Anticommuting sets for a Kitaev–Γ model on a tree of five sites

Each site has a spin ½ with Pauli matrices X, Y, Z, and a string is a product of these. Enclose the lowest eigenvalue E₀ of
  (a) H = −Y₁Y₂ − X₂X₃ − Z₂Z₄ − X₄X₅ + 2X₁Z₂ + 2Z₁X₂ + 2Y₂Z₃ + 2Z₂Y₃ + X₂Y₄ + Y₂X₄ + 2Y₄Z₅ + 2Z₄Y₅
  (b) H = −Z₁Z₂ − X₂X₃ − Y₂Y₄ − X₄X₅ + X₁Y₂ + Y₁X₂ + Y₂Z₃ + Z₂Y₃ + X₂Z₄ + Z₂X₄ + Y₄Z₅ + Z₄Y₅

Bounds are rounded outwards (lower ones down, upper ones up). Percentages come from the rounded numbers as printed.

(a) Giving each term its own lowest eigenvalue, E₀ ≥ −18. These terms anticommute:
  Y₁Y₂ with X₂X₃, Z₂Z₄, Z₂Y₃, X₂Y₄
  X₂X₃ with Z₂Z₄, X₁Z₂, Y₂X₄
  Z₂Z₄ with X₄X₅, Z₁X₂, Y₂Z₃, Y₄Z₅
  X₄X₅ with X₂Y₄
  X₁Z₂ with Y₂Z₃, X₂Y₄, Y₂X₄
  Z₁X₂ with Y₂Z₃, Z₂Y₃, Y₂X₄
  Y₂Z₃ with X₂Y₄
  Z₂Y₃ with X₂Y₄, Y₂X₄
  X₂Y₄ with Z₄Y₅
  Y₂X₄ with Y₄Z₅, Z₄Y₅
A sum Σ aP of mutually anticommuting strings squares to Σ a², so it is at least −√(Σ a²). Splitting the terms into such groups,
  2Z₁X₂ + 2Z₂Y₃ + Y₂X₄ ≥ −√(4 + 4 + 1) = −3
  2X₁Z₂ + 2Y₂Z₃ + X₂Y₄ ≥ −√(4 + 4 + 1) = −3
  −Y₁Y₂ − X₂X₃ ≥ −√(1 + 1) = −√2
  −Z₂Z₄ + 2Y₄Z₅ ≥ −√(1 + 4) = −√5
  −X₄X₅ + 2Z₄Y₅ ≥ −3 (term by term)
and E₀ ≥ −9 − √2 − √5 ≥ −12.6503.

Putting a = ⟨P⟩ gives Σ⟨P⟩² ≤ 1 on any such set. These inequalities can be added with weights, even where the sets overlap. The weighted sets
  8 × {Z₁X₂, Z₂Y₃, Y₂X₄}
  4 × {Y₁Y₂, X₂X₃, Z₂Z₄}
  8 × {X₁Z₂, Y₂Z₃, X₂Y₄}
  3 × {Z₂Z₄, X₄X₅}
  1 × {Y₂X₄, Y₄Z₅}
  5 × {Z₂Z₄, Y₄Z₅}
  2 × {Y₂X₄, Z₄Y₅}
  4 × {X₂Y₄, Z₄Y₅}
add up to 4⟨Y₁Y₂⟩² + 4⟨X₂X₃⟩² + 12⟨Z₂Z₄⟩² + 3⟨X₄X₅⟩² + 8⟨X₁Z₂⟩² + 8⟨Z₁X₂⟩² + 8⟨Y₂Z₃⟩² + 8⟨Z₂Y₃⟩² + 12⟨X₂Y₄⟩² + 11⟨Y₂X₄⟩² + 6⟨Y₄Z₅⟩² + 6⟨Z₄Y₅⟩² ≤ 35. By Cauchy–Schwarz, with each squared coupling divided by its coefficient in that sum,
  ⟨H⟩² ≤ 35·(1/4 + 1/4 + 1/12 + 1/3 + 4/8 + 4/8 + 4/8 + 4/8 + 1/12 + 1/11 + 4/6 + 4/6) = 5110/33,
so E₀ ≥ −12.4439.

For an upper bound, take these blocks side by side (unnormalized, with Z = 1 on ↑):
  (2 − 2i)|↑↑↑⟩ + (−2 + 2i)|↑↑↓⟩ − 5|↑↓↑⟩ − 5i|↑↓↓⟩ + (−2 − 2i)|↓↑↑⟩ + (−2 − 2i)|↓↑↓⟩ − 5|↓↓↑⟩ − 5i|↓↓↓⟩ on sites 1, 2 and 3, with ⟨X₂⟩ = ⟨Y₂⟩ = 0, ⟨Z₂⟩ = −17/33, ⟨X₁Z₂⟩ = ⟨Z₂Y₃⟩ = −25/33, ⟨Y₁Y₂⟩ = ⟨X₂X₃⟩ = 20/33, ⟨Z₁X₂⟩ = ⟨Y₂Z₃⟩ = −20/33
  4|↑↑⟩ − 4i|↑↓⟩ − 5i|↓↑⟩ + 5|↓↓⟩ on sites 4 and 5, with ⟨X₄⟩ = ⟨Y₄⟩ = 0, ⟨Z₄⟩ = −9/41, ⟨X₄X₅⟩ = 40/41, ⟨Y₄Z₅⟩ = −40/41, ⟨Z₄Y₅⟩ = −1
A term's mean is the product of its parts' means in the blocks. This gives ⟨H⟩ = −20/33 − 20/33 − (−17/33)·(−9/41) − 40/41 + 2·(−25/33) + 2·(−20/33) + 2·(−20/33) + 2·(−25/33) + 2·(−40/41) + 2·(−1) ≤ −11.7065.

Hence −12.4439 ≤ E₀ ≤ −11.7065, a gap of 6.3% of the trial energy's depth below the spectrum's mean (at 0). Numerically (uncertified) E₀ ≈ −11.9314, so the lower bound has 70% of the slack.

(b) Term by term, E₀ ≥ −12. These terms anticommute:
  Z₁Z₂ with X₂X₃, Y₂Y₄, Y₂Z₃, X₂Z₄
  X₂X₃ with Y₂Y₄, X₁Y₂, Z₂X₄
  Y₂Y₄ with X₄X₅, Y₁X₂, Z₂Y₃, Z₄Y₅
  X₄X₅ with X₂Z₄
  X₁Y₂ with Z₂Y₃, X₂Z₄, Z₂X₄
  Y₁X₂ with Y₂Z₃, Z₂Y₃, Z₂X₄
  Y₂Z₃ with X₂Z₄, Z₂X₄
  Z₂Y₃ with X₂Z₄
  X₂Z₄ with Y₄Z₅
  Z₂X₄ with Y₄Z₅, Z₄Y₅
Grouping the terms,
  Y₁X₂ + Y₂Z₃ + Z₂X₄ ≥ −√(1 + 1 + 1) = −√3
  −Z₁Z₂ − X₂X₃ − Y₂Y₄ ≥ −√(1 + 1 + 1) = −√3
  X₁Y₂ + Z₂Y₃ + X₂Z₄ ≥ −√(1 + 1 + 1) = −√3
  −X₄X₅ + Y₄Z₅ + Z₄Y₅ ≥ −3 (term by term)
and E₀ ≥ −3 − 3√3 ≥ −8.1962.

The weighted sets
  3 × {Y₁X₂, Y₂Z₃, Z₂X₄}
  3 × {X₁Y₂, Z₂Y₃, X₂Z₄}
  3 × {Z₁Z₂, X₂X₃, Y₂Y₄}
  2 × {Y₂Y₄, X₄X₅}
  2 × {X₂Z₄, Y₄Z₅}
  2 × {Z₂X₄, Z₄Y₅}
add up to 3⟨Z₁Z₂⟩² + 3⟨X₂X₃⟩² + 5⟨Y₂Y₄⟩² + 2⟨X₄X₅⟩² + 3⟨X₁Y₂⟩² + 3⟨Y₁X₂⟩² + 3⟨Y₂Z₃⟩² + 3⟨Z₂Y₃⟩² + 5⟨X₂Z₄⟩² + 5⟨Z₂X₄⟩² + 2⟨Y₄Z₅⟩² + 2⟨Z₄Y₅⟩² ≤ 15. By Cauchy–Schwarz,
  ⟨H⟩² ≤ 15·(1/3 + 1/3 + 1/5 + 1/2 + 1/3 + 1/3 + 1/3 + 1/3 + 1/5 + 1/5 + 1/2 + 1/2) = 123/2,
so E₀ ≥ −√246/2 ≥ −7.8422.

For an upper bound, start from the uniform mixture with Z₁Z₂ = 1, X₁Y₂ = Y₄Z₅ = Z₄Y₅ = −1. With c = cos θ and s = sin θ, U = exp(iθG/2) has U†PU = cP + i·sPG if P anticommutes with G. Apply U in turn for
  G = X₁X₂Y₃, c₁ = 15/17, s₁ = −8/17
  G = Z₁X₂Z₃, c₂ = 4/5, s₂ = −3/5
  G = X₁Z₂X₃, c₃ = 15/17, s₃ = −8/17
  G = Z₂Z₄Z₅, c₄ = 40/41, s₄ = 9/41
Only products of the fixed strings have nonzero means in the starting state, so ⟨Z₁Z₂⟩ = c₂c₃ = 12/17, ⟨X₂X₃⟩ = s₁s₂c₃c₄ − c₁s₃c₄ = 7680/11849, ⟨Y₂Y₄⟩ = ⟨X₂Z₄⟩ = 0, ⟨X₄X₅⟩ = 1, ⟨X₁Y₂⟩ = −c₁c₃c₄ − s₁s₂s₃c₄ = −7464/11849, ⟨Y₁X₂⟩ = −c₁c₂c₄ = −480/697, ⟨Y₂Z₃⟩ = s₂c₄ = −24/41, ⟨Z₂Y₃⟩ = s₁c₃ − c₁s₂s₃ = −192/289, ⟨Z₂X₄⟩ = −s₄ = −9/41, ⟨Y₄Z₅⟩ = ⟨Z₄Y₅⟩ = −c₄ = −40/41. This gives ⟨H⟩ = −12/17 − 7680/11849 − 1 − 7464/11849 − 480/697 − 24/41 − 192/289 − 9/41 − 40/41 − 40/41 ≤ −7.0930.

Hence −7.8422 ≤ E₀ ≤ −7.0930, a gap of 11% of the trial energy's depth below the spectrum's mean (at 0). Numerically E₀ ≈ −7.4186, so the lower bound has 57% of the slack.